Lower bounds from spin-reflection positivity for an acyclic C₁₂H₁₄ non-Kekulé diradical in the Hubbard model

The molecule is C₁₂H₁₄, with the SMILES [CH2]C(=C)C=C([CH2])C(=C)C(=C)C=C. Its 12 carbons, numbered in that order, have one π orbital each, and the 11 bonds are 1–2–3, 4–5–6, 7–8, 9–10, 11–12, 2–4, 5–7, 7–9 and 9–11. The Hamiltonian is H = −t Σ hᵢⱼ + U Σ nᵢ↑nᵢ↓, where hᵢⱼ = Σσ (c†ᵢσ cⱼσ + h.c.) hops along a bond. Here t = 1 and U = 2, so energies are in units of t.

E(M) is the lowest energy of this finite lattice model with 12 π electrons and Sᶻ = M, that is, with total spin at least M. We certify these energies and the spin gap.

Bounds are rounded outwards (lower ones down, upper ones up), unless marked ≈. Differences and percentages come from the printed numbers, and errors marked < are rounded up.

Atoms 1, 3, 4, 6, 7, 10 and 11 form one sublattice, against five in the other, and we start from half the difference, M = 1. Exchange particles and holes for the down spins, with a sign on one sublattice. A state becomes a 792×792 matrix W, indexed by the occupations a of seven up electrons and b of seven down holes. H acts as L(W) = TW + WT + D∘W, where T is the spinless hopping, ∘ multiplies entries, and D(a, b) = 14 − 2a·b. The cross term is minus a Gram matrix.

Replacing a Hermitian W by |W| can't raise that term and changes no other, so some lowest state has W₀ ⪰ 0 (Lieb). If W ≻ 0 and L(W) ⪰ eW, then E(1) tr(W₀W) = tr(W₀L(W)) ≥ e tr(W₀W). This matrix form of Barta's bound needs only 792×792 factorizations for 627,264 amplitudes. The Hückel levels are ±2.216, ±1.815, ±1.373, ±0.816, ±0.496 and 0 (twice). W = 1 has L(W) = 2T, so the lowest seven give e ≈ 2×(−6.716) = −13.432. The best determinant found gives −8.21000 and a converged Lanczos vector −8.93630. Errors below are measured from the latter, as shares of the correlation energy between the two, 0.72630.

The matrix exp(−βT) is a projected spin-density-wave state, and multiplying its entries by exp(−gD), a Gutzwiller factor, keeps it positive. With tr W² = 1 and δ = 10⁻⁷ added to the diagonal, the largest e and the Rayleigh quotient bracket E(1) (a dash is below −100):

β | g = 0 | g = 0.05 | g = 0.1 | g = 0.2 | g = 0.3
0.3 | [−10.8, −5.3] | [−10.9, −5.0] | [−11.1, −4.7] | [−11.4, −4.0] | [−11.7, −3.4]
0.5 | [−9.84, −7.0] | [−10.1, −6.8] | [−10.2, −6.5] | [−10.6, −5.8] | [−11.0, −5.1]
0.7 | [−22, −7.8] | [−9.85, −7.7] | [−9.67, −7.5] | [−10.1, −7.0] | [−10.5, −6.3]
1.5 | [–, −8.18] | [−43, −8.41] | [−18.5, −8.55] | [−9.30, −8.53] | [−9.62, −8.17]
3 | [–, −8.02] | [−60, −8.35] | [−30, −8.59] | [−16.4, −8.77] | [−13.3, −8.58]
10 | [–, −7.95] | [–, −8.31] | [−85, −8.57] | [−54, −8.79] | [−46, −8.63]

The best lower bound here, at β = 1.5 and g = 0.2, errs by 50%, and the best upper bound, at β = 10 and g = 0.2, by 20%. The latter state's own lower bound is worse than that of W = 1. Lanczos vectors grown from W = 1 needn't be positive, so δ is tuned for their lower bounds.

steps | least eigenvalue of W | δ | E(1) ≥ | error | E(1) ≤ | error
4 | −0.03 | 0.1 | −10.94 | 276% | −7.113 | 251%
8 | −0.01 | 0.1 | −9.65 | 98% | −8.556 | 52%
12 | −0.03 | 0.3 | −11.32 | 328% | −8.846 | 12%
16 | −0.01 | 0.3 | −12.03 | 426% | −8.9285 | 1.1%
24 | −4×10⁻⁴ | 0.01 | −11.88 | 405% | −8.93628 | 0.0028%
32 | −10⁻⁵ | 10⁻⁴ | −10.05 | 153% | −8.93630 | <0.002%

After 94 Lanczos steps, W's eigenvalues begin 0.890, 0.254, 0.195, 0.160 and 0.143, and 37 of the 792 are below 10⁻⁷. With δ = 10⁻¹⁰ it proves −8.93632 ≤ E(1) ≤ −8.93630, in 9.0 s. Other sectors go the same way.

M | size of W | free electrons | E(M) ≥ | E(M) ≤ | E(M) − E(M − 1)
0 | 924 | −13.432 | −8.9364 | −8.9363 | –
1 | 792 | −13.432 | −8.9364 | −8.9363 | [−0.0001, 0.0001]
2 | 495 | −12.440 | −8.2999 | −8.2998 | [0.6364, 0.6366]
3 | 220 | −10.808 | −7.3019 | −7.3018 | [0.9979, 0.9981]
4 | 66 | −8.062 | −5.4166 | −5.4165 | [1.8852, 1.8854]
5 | 12 | −4.432 | −2.9649 | −2.9648 | [2.4516, 2.4518]
6 | 1 | 0.000 | 0.0000 | 0.0000 | [2.9648, 2.9649]

So E(1) belongs to a triplet, no state lies more than 0.0001 below it, and the lowest state of higher spin is 0.6364 to 0.6366 above it, against 0.992 for free electrons.